Zero-range trimers of two identical ¹³³Cs bosons and one ⁵³Cr atom

Two identical ¹³³Cs bosons and one ⁵³Cr atom are at rest in the continuum, with orbital angular momentum L = 0. Units are such that ħ²/2m = 53/133 and 1. The ¹³³Cs–⁵³Cr pairs alone have zero-range s-wave forces, which act only while the third particle's wave number q is below Λ = 1. The scattering length is a = −50, −100, −1000, ∞, 5000, 100 or 40. Enclose the trimers' energies E = −B.

Bounds and ranges are rounded outwards (lower ends down, upper ends up), with λ rounded up. Percentage excesses and successive ratios come from the printed bounds.

Counting levels. Below the dimer threshold, the number of levels under −B equals the number of eigenvalues above 1 of the Skorniakov–Ter-Martirosian kernel K(q, q′) on 0 < q < Λ (Birman–Schwinger). With k = ħ²/2m, a pair ij and its spectator l have kinetic energy κp² + νq², where κ = kᵢ + kⱼ and ν = kₗ + kᵢkⱼ/κ, and d(q) is the pair's inverse scattering amplitude. Passing a particle k from a pair κ to a pair κ′ contributes w/(π sin φ) times the Legendre function Q₀(z) = artanh(1/z), where sin φ = k/√(κκ′) and w counts the exchanges:
¹³³Cs–⁵³Cr has κ = 186/133 and ν ≈ 0.6834, so d(q) = √(0.4887q² + (133/186)B) − 1/a;
w = 1 and sin φ ≈ 0.7151 give K ≈ 0.4452 Q₀[((186/133)q² + (186/133)q′² + B)/(2qq′)]/√(d(q) d(q′)).
These decimals are rounded, and everything is calculated from the unrounded κ, ν and sin φ.

Scale invariance. At B = 1/a = 0 and without the cut-off, K multiplies q^(is − 1/2) by 2w sinh(φs)/[s sin 2φ cosh(πs/2)]. At s = 0 and φ ≈ 0.79670 this becomes 2wφ/sin 2φ, which is at most λ = 1.594. It falls to 1 at s₀ ∈ [0.70525, 0.70526], so when every a is infinite there is an Efimov tower, with energy ratios tending to exp(2π/s₀) ≈ 7399. Since Q₀ is positive and falls as B grows, Schur's test rules out levels below −B if d(q) ≥ λq√(ν/κ) for all q < Λ. Take a = ∞. The worst q is Λ, so B ≤ κ(λΛ√(ν/κ) + 1/a)² − νΛ² ≤ 1.06.

Sharper tests. A trace of K² or K⁴ below 1 also excludes levels. For two-sided bounds, K is interpolated at n Gauss points on each of about 8 panels (more at shallower depths). Analyticity bounds the error in the Hilbert–Schmidt norm by a δ ∝ 3⁻ⁿ, and no eigenvalue moves by more. For the lowest level:
test | B ≥ | B ≤ | its excess over the best lower bound | time
Schur's test | – | 1.06 | 47515% | <0.01 s
tr K² < 1 | – | 0.00427 | 92% | 0.05 s
tr K⁴ < 1 | – | 0.00237 | 6.5% | 0.04 s
n = 7, δ ≈ 0.18 | 5.8×10⁻⁵ | 0.019 | 753% | 0.06 s
n = 10, δ ≈ 0.0068 | 0.0020 | 0.0025 | 12% | 0.07 s
n = 14, δ ≈ 8.4×10⁻⁵ | 0.002223 | 0.002229 | 0.13% | 0.09 s
n = 19, δ ≈ 3.5×10⁻⁷ | 0.00222621 | 0.00222626 | 0.0022% | 0.1 s
At that level K's largest eigenvalues in size are about 1.000, 0.389, 0.146, 0.058 and 0.024; all but the 1 are slack in the traces. As the depth below threshold shrinks, the three highest eigenvalues rise (uncertified; the trace runs over all, unrounded):
depth | first | second | third | tr K²
0.2 | 0.3680 | 0.0412 | 0.00558 | 0.1372
0.02 | 0.7465 | 0.1926 | 0.0522 | 0.5974
0.002 | 1.010 | 0.3982 | 0.1512 | 1.206
0.0002 | 1.176 | 0.5968 | 0.2790 | 1.841
2×10⁻⁵ | 1.284 | 0.7670 | 0.4148 | 2.481
2×10⁻⁷ | 1.406 | 1.018 | 0.6665 | 3.761
2×10⁻⁹ | 1.469 | 1.180 | 0.8681 | 5.042

The spectrum, with n = 19 (14 for the last column) and up to five levels. Depths are measured from the threshold.
a | threshold B | depths of the levels | any other is shallower than
−50 | 0 | none found | 7×10⁻¹²
−100 | 0 | [0.0007354, 0.0007356] | 7×10⁻¹²
−1000 | 0 | [0.002056, 0.002057] | 7×10⁻¹²
∞ | 0 | [0.0022262, 0.0022263]; [3.0039×10⁻⁷, 3.0041×10⁻⁷]; [4.0598×10⁻¹¹, 4.0603×10⁻¹¹] | 7×10⁻¹²
5000 | 5.594×10⁻⁸ | [0.002260, 0.002261]; [7.321×10⁻⁷, 7.322×10⁻⁷]; [1.951×10⁻⁹, 1.952×10⁻⁹] | 7×10⁻¹²
100 | 0.0001398 | [0.004003, 0.004004]; [1.614×10⁻⁵, 1.615×10⁻⁵] | 1×10⁻⁸
40 | 0.0008741 | [0.006821, 0.006822]; [6.339×10⁻⁶, 6.340×10⁻⁶] | 9×10⁻⁸
At a = ∞ successive ratios lie in [7410, 7412] and [7398, 7400], against the limit of about 7399. At a = −100 and −1000 the trimer is Borromean, as no pair binds.